Bounds on the lowest ²Σ⁺, ⁴Π and ²Π levels of BeHe³⁺ at R = 0.5 bohr

Three electrons move in the continuum around fixed nuclei: Be and He are a distance R apart, where R = 0.5. In atomic units Ĥ = h₁ + h₂ + h₃ + 1/r₁₂ + 1/r₁₃ + 1/r₂₃, with h = −∇²/2 − 4/r_Be − 2/r_He. Energies omit the nuclear repulsion, 8/0.5 = 16. The point group is C∞v, of whose rotations about the z axis only multiples of 45° are used to sort the states. In each of the sectors ²Σ⁺ (totally symmetric), ⁴Π (transforming like x) and ²Π, the levels are E₀ ≤ E₁ ≤ …, with each multiplet counted once. Enclose E₀.

Bounds are rounded outwards (lower ones and ρ down, upper ones up). Percentage gaps come from the printed numbers.

The simplest bound unites the centres. With the hydrogen-like g_A = −∇²/2 − 6/r_A, h = (2/3)g_Be + (1/3)g_He, so dropping the repulsion and filling each g's shells gives at least −40.5 for doublets (1s² 2s) and −27 for quartets (1s 2s 2p). The states of h below −0.92 are counted by the eigenvalues above 1 of its Birman–Schwinger kernel. Expanding that in 1300 Sturmians, with a bound on the rest, shows that eigenvalue number 31 is at most 0.912, so there are only 30: 10×σ + 6×π + 3×δ + φ. Gaussian orbitals |i⟩ approximate those, and 6×σ + 3×π + δ more allow for correlation. Bounds on their residuals prove h ≥ Σ eᵢ|i⟩⟨i| − 0.92(1 − P), where P projects on all 44. These are the main ones used below, with their radius about the centre of charge, their mean inverse distance from each kind of centre (which shows where they sit) and their e:

orbital | √⟨r²⟩ | ⟨1/r_Be⟩ | ⟨1/r_He⟩ | e
1σ | 0.416 | 4.01 | 2.30 | −12.134
2σ | 0.790 | 1.79 | 2.22 | −5.354
1π | 1.00 | 1.31 | 1.22 | −4.114
3σ | 1.32 | 1.18 | 0.93 | −3.633
4σ | 2.0 | 0.72 | 0.82 | −2.202
5σ | 1.8 | 0.70 | 0.72 | −2.057
2π | 1.9 | 0.68 | 0.68 | −2.022
1δ | 1.9 | 0.64 | 0.63 | −1.955
3π | 2.4 | 0.61 | 0.58 | −1.886
4π | 3.7 | 0.38 | 0.38 | −1.134
1φ | 3.2 | 0.37 | 0.37 | −1.117

Without repulsion a configuration has its bare energy, the sum of its e. Bazley's projection restores part of the repulsion: by Cauchy–Schwarz, 1/r₁₂ is at least the operator that is (Q r₁₂ Q)⁻¹ on a set Q of orbital pairs and 0 elsewhere. With the three projected repulsions kept together, a state with an electron outside P is only known to lie above the other two electrons' bound plus that electron's −0.92. That is a ceiling on the bounds, at −21.948 − 0.92 = −22.868 for doublets and −16.242 − 0.92 = −17.162 for quartets. With all pairs in Q, the sectors with the lowest bounds are:

sector | lowest configuration | bare | configurations | E₀ ≥
²Σ⁺ | (1σ)² 2σ | −12.134 − 12.134 − 5.354 = −29.622 | 3328 | −24.740
²Π | (1σ)² 1π | −12.134 − 12.134 − 4.114 = −28.382 | 4741 | −23.963
²Δ | (1σ)² 1δ | −12.134 − 12.134 − 1.955 = −26.223 | 3508 | ceiling
²Φ | (1σ)² 1φ | −12.134 − 12.134 − 1.117 = −25.385 | 2349 | ceiling
⁴Π | 1σ 2σ 1π | −12.134 − 5.354 − 4.114 = −21.602 | 2245 | −18.438
⁴Σ⁺ | 1σ 2σ 3σ | −12.134 − 5.354 − 3.633 = −21.121 | 1412 | −18.332
⁴Σ⁻ | 1σ (1π)² | −12.134 − 4.114 − 4.114 = −20.362 | 1076 | −17.456
⁴Δ | 1σ 2σ 1δ | −12.134 − 5.354 − 1.955 = −19.443 | 1628 | ceiling
⁴Φ | 1σ 2σ 1φ | −12.134 − 5.354 − 1.117 = −18.605 | 1085 | ceiling

The next bare energies in ²Σ⁺ are (1σ)² 3σ at −27.901, (1σ)² 4σ at −26.470 and (1σ)² 5σ at −26.325. The next bare energies in ⁴Π are 1σ 1π 3σ at −19.881, 1σ 2σ 2π at −19.510 and 1σ 2σ 3π at −19.374. The next bare energies in ²Π are (1σ)² 2π at −26.290, (1σ)² 3π at −26.154 and (1σ)² 4π at −25.402. With Q limited to pairs of the lowest orbitals (31 s in all), the ceiling and the first two levels' bounds are:

orbitals | ²Σ⁺ ceiling | E₀ ≥ | E₁ ≥ | ⁴Π ceiling | E₀ ≥ | E₁ ≥ | ²Π ceiling | E₀ ≥ | E₁ ≥
2 | −23.234 | −25.948 | −25.339 | −17.305 | −20.500 | −19.883 | −23.234 | −26.429 | −24.337
4 | −23.224 | −25.938 | −25.328 | −17.305 | −18.921 | −18.707 | −23.224 | −24.454 | −24.327
5 | −23.179 | −25.270 | −24.462 | −17.290 | −18.685 | −18.393 | −23.179 | −24.399 | −24.282
7 | −23.170 | −25.222 | −24.286 | −17.265 | −18.660 | −18.368 | −23.170 | −24.390 | −24.273
13 | −23.166 | −25.214 | −24.278 | −17.264 | −18.628 | −17.494 | −23.166 | −24.357 | −23.381
18 | −23.151 | −25.184 | −24.244 | −17.253 | −18.614 | −17.472 | −23.151 | −24.340 | −23.363
30 | −23.145 | −25.176 | −24.231 | −17.252 | −18.605 | −17.457 | −23.145 | −24.325 | −23.155
37 | −23.080 | −25.058 | −24.131 | −17.218 | −18.541 | −17.396 | −23.080 | −24.221 | ceiling
44 | −22.868 | −24.740 | −23.877 | −17.162 | −18.438 | −17.336 | −22.868 | −23.963 | ceiling

For a normalized ψ of K symmetrized correlated Gaussians, λ = ⟨Ĥ⟩ is an upper bound and r = (Ĥ − λ)ψ is the residual. If λ < ρ ≤ E₁, then (Ĥ − E₀)(Ĥ − ρ) ≥ 0, which gives Temple's E₀ ≥ λ − ‖r‖²/(ρ − λ). Even with half its kinetic energy, h is certified to stay above −21. So with T the electrons' kinetic energy and any s > 0, Ĥ + c ≥ (T + s)/2 for c = 63 + s/2. Dividing the product by Ĥ + c discounts the residual's short wavelengths, and gives the weighted bound E₀ ≥ λ − μ(ρ + c)/(ρ − λ) for a certified μ ≥ 2⟨r|(T + s)⁻¹|r⟩. Both norms are rounded up far enough to cover the rounding of λ.

²Σ⁺ has ρ = −23.877, s = 20 and c = 73:

K | λ | ‖r‖² | μ | Temple's bound | weighted bound | seconds
4 | −23.902 | 102 | 0.651 | −4104.0 | −1303.065 | 0.2
8 | −24.269 | 97.5 | 0.426 | −273.0 | −77.653 | 0.5
16 | −24.432 | 66.4 | 0.190 | −144.1 | −41.249 | 1.1
32 | −24.527 | 41.5 | 0.0671 | −88.4 | −29.599 | 3.1
64 | −24.556 | 23.5 | 0.0187 | −59.2 | −25.909 | 9.0
128 | −24.563 | 11.8 | 0.00370 | −41.8 | −24.828 | 29
256 | −24.5644 | 5.38 | 0.000756 | −32.40 | −24.6185 | 110

In the last row ρ − λ = 0.6874, so the weighted bound subtracts 0.000756·49.123/0.6874 ≤ 0.0541.

⁴Π has ρ = −17.336, s = 20 and c = 73 (its Gaussians also reach ⁴Φ, which Bazley's bound puts above −17.162):

K | λ | ‖r‖² | μ | Temple's bound | weighted bound | seconds
4 | −17.855 | 84.1 | 0.626 | −179.9 | −84.996 | 0.5
8 | −18.155 | 59.0 | 0.296 | −90.2 | −38.273 | 1
16 | −18.321 | 40.0 | 0.115 | −59.0 | −24.820 | 2.4
32 | −18.382 | 30.8 | 0.0433 | −47.9 | −20.687 | 6.4
64 | −18.401 | 14.6 | 0.0110 | −32.2 | −18.976 | 19
128 | −18.405 | 8.46 | 0.00255 | −26.32 | −18.538 | 64
256 | −18.4064 | 3.29 | 0.000604 | −21.49 | −18.4379 | 220

In the last row ρ − λ = 1.0704, so the weighted bound subtracts 0.000604·55.664/1.0704 ≤ 0.0315.

²Π has ρ = −22.868, s = 20 and c = 73 (its Gaussians also reach ²Φ, which Bazley's bound puts above −22.868):

K | λ | ‖r‖² | μ | Temple's bound | weighted bound | seconds
4 | −23.506 | 86.7 | 0.328 | −159.4 | −49.280 | 0.4
8 | −23.699 | 65.6 | 0.170 | −102.7 | −33.955 | 0.9
16 | −23.776 | 39.8 | 0.0613 | −67.7 | −27.161 | 2.4
32 | −23.803 | 25.2 | 0.0204 | −50.8 | −24.897 | 5.9
64 | −23.810 | 14.3 | 0.00515 | −39.0 | −24.085 | 17
128 | −23.8127 | 6.07 | 0.00133 | −30.24 | −23.8833 | 58
256 | −23.8132 | 4.65 | 0.000356 | −28.74 | −23.8321 | 220

In the last row ρ − λ = 0.9452, so the weighted bound subtracts 0.000356·50.132/0.9452 ≤ 0.0189.

Here are the lower bounds together. In brackets is each one's gap to the best upper bound, relative to the ionization energy (the ion's ground energy, from a separate trial function, less this level's upper bound: −21.820 + 24.564 = 2.744 for ²Σ⁺, −21.820 + 23.813 = 1.993 for ²Π) and the mean electron repulsion (2.942 for ⁴Π).

method | ²Σ⁺ | ⁴Π | ²Π
united centres | −40.5 (581%) | −27 (292%) | −40.5 (837%)
bare | −29.622 (184%) | −21.602 (109%) | −28.382 (229%)
Bazley, 44 orbitals | −24.740 (6.4%) | −18.438 (1.1%) | −23.963 (7.5%)
Temple | −32.40 (286%) | −21.49 (105%) | −28.74 (247%)
weighted | −24.6185 (2.0%) | −18.4379 (1.1%) | −23.8321 (0.95%)
E₀ ∈ | [−24.6185, −24.5644] | [−18.4379, −18.4064] | [−23.8321, −23.8132]

⁴Π − ²Σ⁺ is in [6.1265, 6.2121], and the first row whose bound on ⁴Π proves that order is "bare". ²Π − ²Σ⁺ is in [0.7323, 0.8053], and the first row whose bound on ²Π proves that order is "Bazley, 44 orbitals". Adding 16 for the centres puts ²Σ⁺ above −8.619, at least 6.978 above separated ground-state Be²⁺ + He⁺ (at most −(4 − 5/16)² − 2 ≤ −15.597, by a screened 1s² trial function). The lowest doublet is ²Σ⁺, as the same methods give ²Π ≥ −23.8321 and at least −22.868 in every other sector. The lowest quartet is ⁴Π, as the same methods give ⁴Σ⁺ ≥ −18.332, ⁴Σ⁻ ≥ −17.456 and at least −17.162 in every other sector. The last trial functions have these means, which are not bounds (Σ runs over the electrons or their pairs, and equivalent centres are averaged):

state | kinetic energy | r₁₂ | Σ1/rᵢⱼ | Σ1/r_Be | Σ1/r_He
²Σ⁺ | 18.876 | 0.909 | 4.643 | 8.905 | 6.231
⁴Π | 15.526 | 1.25 | 2.942 | 6.600 | 5.237
²Π | 16.873 | 1.09 | 4.138 | 8.450 | 5.512